Frustrating spins 1/2 on an 8-site fragment of the face-centred cubic lattice

All 8 sites have spin s = 1/2. H = Σ J Sᵢ·Sⱼ over 16 bonds:
J = 1 on 1–5, 2–5, 3–7, 4–5, 4–7, 5–8, 6–7, 7–8
J = x on 1–2, 1–3, 1–4, 2–4, 3–4, 3–6, 4–6, 5–7
As x rises from 0, bound the first point x* at which the ground state's total spin changes.

Bounds are rounded outwards (lower ones down, upper ones up), and the intercepts and slopes of the states' lines are rounded up. Percentages come from the printed bounds.

Write H = A + xB. For x ≤ 0, Lieb–Mattis applies to the sublattices {1,2,3,4,6,8} and {5,7}, of spins 6×1/2 = 3 and 2×1/2 = 1, so S = 2. Let E be the lowest energy with S = 2, and F that of the other 4 sectors. Certified diagonalization (<0.1 s) gives, at x = 0:
S | multiplets | energy ≥ | slope ⟨B⟩ ≤
0 | 14 | −2.351 | −0.040
1 | 28 | −2.689 | 0.745
2 | 20 | −2.957 | 1.822
3 | 7 | −0.781 | 1.917
4 | 1 | 1.999 | 2.001

Split B into solvable pieces, with S(…) summing spins:
  0.5 S(1,2,4)² ≥ 0.5×(1/2)×(3/2) = 0.375; likewise S(3,4,6)²
  S₁·S₃ ≥ −(1/2)×(1/2 + 1) = −0.75
  S₅·S₇ ≥ −(1/2)×(1/2 + 1) = −0.75
Subtract the squares' s(s+1) terms, 3×0.75 = 2.25. So B ≥ 2×0.375 − 0.75 − 0.75 − 2.25 = −3. By Weyl, F ≥ −2.689 − 3x while E's state at x = 0 gives E ≤ −2.956 + 1.822x, so x* ≥ 0.267/4.822 ≥ 0.0553.

E and F are concave, so they lie above their chords and below their states' lines ⟨A⟩ + x⟨B⟩. The spin holds while one of E's lines is under F's chords, and has changed once one of F's lines is under E's chords. A coarse scan first finds the spin changed at x = 0.5, so start there.
x = 0.5: E ≥ −2.093 with line −2.882 + 1.58x, and F ≥ −2.738 (S = 0) with line −2.083 − 1.308x.
  −2.956 + 1.822x minus F's chord is −0.267 at 0 and 0.693 at 0.5, so x* ≥ 0.5×0.267/0.96 ≥ 0.13.
  S = 1's line from x = 0, −2.688 + 0.745x, minus E's chord is 0.269 at 0 and −0.2225 at 0.5, so x* ≤ 0.5×0.269/0.4915 ≤ 0.28.
x = 0.2: E ≥ −2.598 with line −2.95 + 1.762x, and F ≥ −2.6 (S = 1) with line −2.613 + 0.07x.
  −2.95 + 1.762x minus F's chord is −0.261 at 0 and 0.0024 at 0.2, so x* ≥ 0.2×0.261/0.2634 ≥ 0.1981.
  −2.613 + 0.07x minus E's chord is 0.344 at 0 and −0.001 at 0.2, so x* ≤ 0.2×0.344/0.345 ≤ 0.1995.
x = 0.199: E ≥ −2.5996 with line −2.9501 + 1.7617x, and F ≥ −2.5996 (S = 1) with line −2.614 + 0.0729x.
  −2.9501 + 1.7617x minus F's chord is −0.2611 at 0 and 0.0000783 at 0.199, so x* ≥ 0.199×0.2611/0.2611783 ≥ 0.1989.
  −2.614 + 0.0729x minus E's chord is 0.0001071 at 0.199 and −0.00142 at 0.2, so x* ≤ 0.199 + 0.001×0.0001071/0.0015271 ≤ 0.1991.

So 0.1989 ≤ x* ≤ 0.1991. The width is 0.10% of the lower end, and Weyl's bound reached 28% of that end. To first order in x, S = 1 would cross at (−2.689 + 2.957)/(1.822 − 0.745) ≈ 0.249. Classical spins start to cant near 0.175. Further diagonalization finds a ground state with S = 1 at x = 0.2; S = 0 at x = 0.5, 1, 1.5, 2, 3, 5 and 10.